Bounds from concavity in the extended Hubbard model on a chain with four-rings, pentagons and six sites per cell at n = 7/12

Spin-½ electrons move on an infinite one-dimensional lattice with sites A, B, C, D, E and F in each cell. Each cell's bonds, with the far end's cell offset in brackets, are of four types:
  α: A–E, C–F
  β: A–F
  γ: B–C, B–E, C–D, D–E
  δ: A–F(1), F–A(1)
Coordination numbers are 4 for A and F, 2 for B and D, and 3 for C and E.

  H = Σ_bonds [−t T_ij + V n_i n_j] + Σ_sites U d_i,

with T_ij = Σ_σ (c†_iσ c_jσ + h.c.), n_i = n_i↑ + n_i↓ and d_i = n_i↑ n_i↓. Here t = 1, V = −0.5 and U = 1. There are n = 7/12 electrons per site, or 7/2 per cell, and e is the ground-state energy per site. What do energy bounds at other values of V prove about w = ⟨∂H/∂V⟩ per site, in any ground state at V = −0.5?

Bounds on e and w are rounded outwards (lower ones down, upper ones up). Gaps come from the printed numbers.

Here w = (1/3)⟨n_i n_j on α bonds⟩ + (1/6)⟨n_i n_j on β bonds⟩ + (2/3)⟨n_i n_j on γ bonds⟩ + (1/3)⟨n_i n_j on δ bonds⟩, averaged over equivalent terms. The ground state at V = −0.5 is a trial state at any other V, so e(V) ≤ e(−0.5) + (V + 0.5)w. A lower bound at a larger V therefore limits w from below, and one at a smaller V from above.

Lower bounds come from Anderson's argument. In a symmetry-averaged state equivalent terms have equal means, so one cell of H − μ Σ n_i has the same mean as any cluster operator h with the same total coefficient for each type of term. That mean is at least the lowest level of h over all particle numbers, or the sum of these if several clusters share h. The equivalent sites are A ~ F, B ~ D and C ~ E. The coefficients are optimized on the sites A0 C0 F0 A1 (I) and B0 C0 D0 E0 (II), and then on A0 A1 B1 C1 D1 E1 F1 A2, there with T_ij and S_i·S_j allowed on further pairs (S_i the spin at i), in 5 s a point. Sites are named by position, so B1 is site B of cell 1. Upper bounds are from matrix-product states of bond dimension up to 56. The gap between the two is given relative to the energy that the upper bound gains over uncorrelated sites, filled at random so as to minimize just the on-site terms.

At V = −0.5, with sites numbered from 1 as listed, the coefficients on four sites, at μ = −1.8, round to
  h on I = −2 T_23 − T_13 − 2 T_34 + 0.04 d_1 + 1.32 d_3 + 0.64 d_4 + 0.77 d_2 − n_2 n_3 − 0.5 n_1 n_3 − n_3 n_4 + 0.35 n_1 + 2.68 n_3 + 0.57 n_4 + 0.77 n_2.
  h on II = −4(T_12 + T_14 + T_23 + T_34)/4 + 2(d_1 + d_3)/2 + 1.23(d_2 + d_4)/2 − 2(n_1 n_2 + n_1 n_4 + n_2 n_3 + n_3 n_4)/4 + 3.6(n_1 + n_3)/2 + 2.83(n_2 + n_4)/2.
With 0, 1, 2, … electrons the lowest levels are about 0.00, −1.52, −3.244, −3.246, −3.250, −3.249, −3.07, −0.69, 1.51 on I; 0.00, −0.40, −0.897, 0.18, 1.17, 2.11, 3.12, 5.64, 8.09 on II. The proved minima give e ≥ [−3.2496 − 0.8969 − 1.8 × 3.5]/6 ≥ −1.742. A separate certificate, not shown, has less rounded coefficients, and its own minima over all particle numbers give −1.741.

At V = −1, the coefficients on four sites, at μ = −2.93, round to
  h on I = −2 T_23 − T_13 − 2 T_34 + 0.35 d_1 + 0.49 d_3 + 1.16 d_4 + 1.13 d_2 − 2 n_2 n_3 − n_1 n_3 − 2 n_3 n_4 + 0.76 n_1 + 3.78 n_3 + 1.32 n_4 + 2.59 n_2.
  h on II = −4(T_12 + T_14 + T_23 + T_34)/4 + 2(d_1 + d_3)/2 + 0.87(d_2 + d_4)/2 − 4(n_1 n_2 + n_1 n_4 + n_2 n_3 + n_3 n_4)/4 + 5.86(n_1 + n_3)/2 + 3.27(n_2 + n_4)/2.
The levels are about 0.00, −0.50, −1.655, −1.660, −1.652, −1.60, −1.671, −0.68, 0.03 on I; 0.000, 0.18, −0.002, 0.91, 1.82, 2.02, 2.46, 3.92, 5.13 on II. The proved minima give e ≥ [−1.6710 − 0.0020 − 2.93 × 3.5]/6 = −1.988. A separate certificate with less rounded coefficients gives −1.987.

The table's other lower bounds, including all those on 8 sites, come from separate certificates that are not shown. Unless stated otherwise, what follows uses the better lower bound in each row.
V | lower bound, 4 sites | lower bound, 8 sites | upper bound | uncorrelated sites | gap
−2 | −3.293 | −3.280 | – | – | –
−1.5 | −2.495 | −2.445 | – | – | –
−1 | −1.987 | −1.810 | −1.707 | −0.510 | 8.6%
−0.75 | −1.843 | −1.612 | – | – | –
−0.5 | −1.741 | −1.476 | −1.360 | −0.255 | 10%
−0.375 | −1.692 | −1.416 | – | – | –
−0.25 | −1.645 | −1.359 | −1.240 | −0.128 | 11%
−0.125 | −1.599 | −1.305 | – | – | –
0 | −1.554 | −1.253 | – | – | –

The chords from V = −0.5 are:
  to −2: w ≤ (−1.360 + 3.280)/1.5 ≤ 1.280
  to −1.5: w ≤ (−1.360 + 2.445) ≤ 1.085
  to −1: w ≤ (−1.360 + 1.810)/0.5 ≤ 0.900
  to −0.75: w ≤ (−1.360 + 1.612)/0.25 ≤ 1.008
  to −0.375: w ≥ (−1.416 + 1.360)/0.125 ≥ −0.448
  to −0.25: w ≥ (−1.359 + 1.360)/0.25 ≥ 0.004
  to −0.125: w ≥ (−1.305 + 1.360)/0.375 ≥ 0.146
  to 0: w ≥ (−1.253 + 1.360)/0.5 ≥ 0.214
So 0.214 ≤ w ≤ 0.900, from V = 0 and −1. The trial state has 0.501 (uncertified). With four sites the range is −0.388 to 1.135. The short chord to −0.375 is not the best, and over so small a step the gap 0.116 amounts to 0.93 in w.

At V = −1 the best chords go to −0.375 and −1.5: w ≥ (−1.416 + 1.707)/0.625 ≥ 0.465 and w ≤ (−1.707 + 2.445)/0.5 ≤ 1.476, against 0.953 in the trial state.
At V = −0.25 the best chords go to 0 and −0.75: w ≥ (−1.253 + 1.240)/0.25 ≥ −0.052 and w ≤ (−1.240 + 1.612)/0.5 ≤ 0.744, against 0.466 in the trial state.
These two ranges overlap, so they do not prove that w changes at all. Concavity also fills in the table: e(−0.4375) is at least the average of −1.476 and −1.416, so at least −1.446, and at most −1.360 + 0.0625 × (0.900) ≤ −1.303.